Proving the ground-state spin of a ligand-bridged pair of spin-1 ions, with a hole as the crystal field varies

The cluster has five orbitals and five electrons, with model parameters in eV:
- ions A and B: orbitals d₁ and d₂ at ε = 0; U = 3, J = 0.5
- ligand L: orbital p at ε = 0; no interaction
Each atom has Σ εᵢnᵢ + U Σ nᵢ↑nᵢ↓, plus Kanamori's (U − 5J/2)nᵢnⱼ − 2J Sᵢ·Sⱼ + J(c†ᵢ↑c†ᵢ↓cⱼ↓cⱼ↑ + h.c.) for each pair of its orbitals. The hopping −t Σσ (c†ᵢσ cⱼσ + h.c.) has t = 0.6 for A(d₁)–L(p) and B(d₁)–L(p).

Let H(λ) be this Hamiltonian with λ eV added to the levels of A(d₂) and B(d₂). E(S) is the finite model's lowest energy with five electrons and total spin S. Which spin is lowest at each point of 0 ≤ λ ≤ 1?

Lower bounds are rounded down (after a tiny safety margin that can shift even round values), intervals where the spin is proved are rounded inwards, and those that contain a crossing outwards. Percentages come from the printed intervals.

Values on a grid prove nothing in between, but each E is a minimum of functions linear in λ, and so is concave. It therefore lies above the chord through any two lower bounds, between their points, and below the straight line ⟨H(λ)⟩ of any one trial state, whose slope is that state's occupation of the raised orbitals. The lower bounds below come from verified Cholesky factorizations (the numbers of multiplets are 75 for S = 1/2 and 24 for S = 3/2; 0.1 s in all), and the lines from the lowest state at each point, rounded upwards.

λ | E(1/2) ≥ | line above E(1/2) | E(3/2) ≥ | line above E(3/2) | other spins ≥
0 | 0.9748 | 0.9749 + 2.0001λ | 0.9021 | 0.9022 + 2.0001λ | 2.9999
0.36 | 1.6510 | 1.2892 + 1.0054λ | 1.6221 | 0.9022 + 2.0001λ | 3.7199
0.4 | 1.6912 | 1.2894 + 1.0049λ | 1.7021 | 0.9022 + 2.0001λ | 3.7999
0.5 | 1.7917 | 1.2897 + 1.0041λ | 1.8153 | 1.3149 + 1.0011λ | 3.9999
1 | 2.2931 | 1.2912 + 1.002λ | 2.3157 | 1.3151 + 1.0007λ | 4.9999

The lines above E(1/2) from λ = 0.5 and 1 meet at λ ≈ 0.7143, at a height of 2.0069. The nearest rival chord, under E(3/2), is at 2.0298 there and clears both ends too, so S = 1/2 on that whole interval. Between λ = 0.36 and 0.4, the chord under E(1/2) minus the line 0.9022 + 2.0001λ above E(3/2) goes from 0.028764 to −0.01104, which gives S = 3/2 from 0.36 up to 0.38890. Between λ = 0.4 and 0.36, the chord under E(3/2) minus the line 1.2894 + 1.0049λ above E(1/2) goes from 0.01074 to −0.029064, which gives S = 1/2 from 0.4 down to 0.390. The points were chosen one at a time, each near the middle of a long stretch that was still open. Using every interval's chords and the lines from its two ends, they decide this much:

point added | proved | share of the range left open
0 and 1 | S = 3/2 on (0, 0.1); S = 1/2 on (0.95, 1) | 85%
0.5 | S = 3/2 on (0, 0.19); S = 1/2 on (0.48, 1) | 29%
0.4 | S = 3/2 on (0, 0.34); S = 1/2 on (0.39, 1) | 5.0%
0.36 | S = 3/2 on (0, 0.3889); S = 1/2 on (0.38921, 1) | 0.031%

The quartet and the doublet cross somewhere in 0.38890 ≤ λ ≤ 0.38921. At λ = 0.4 their lines' slopes are 2.0001 and 1.0049, so raising λ favours the doublet.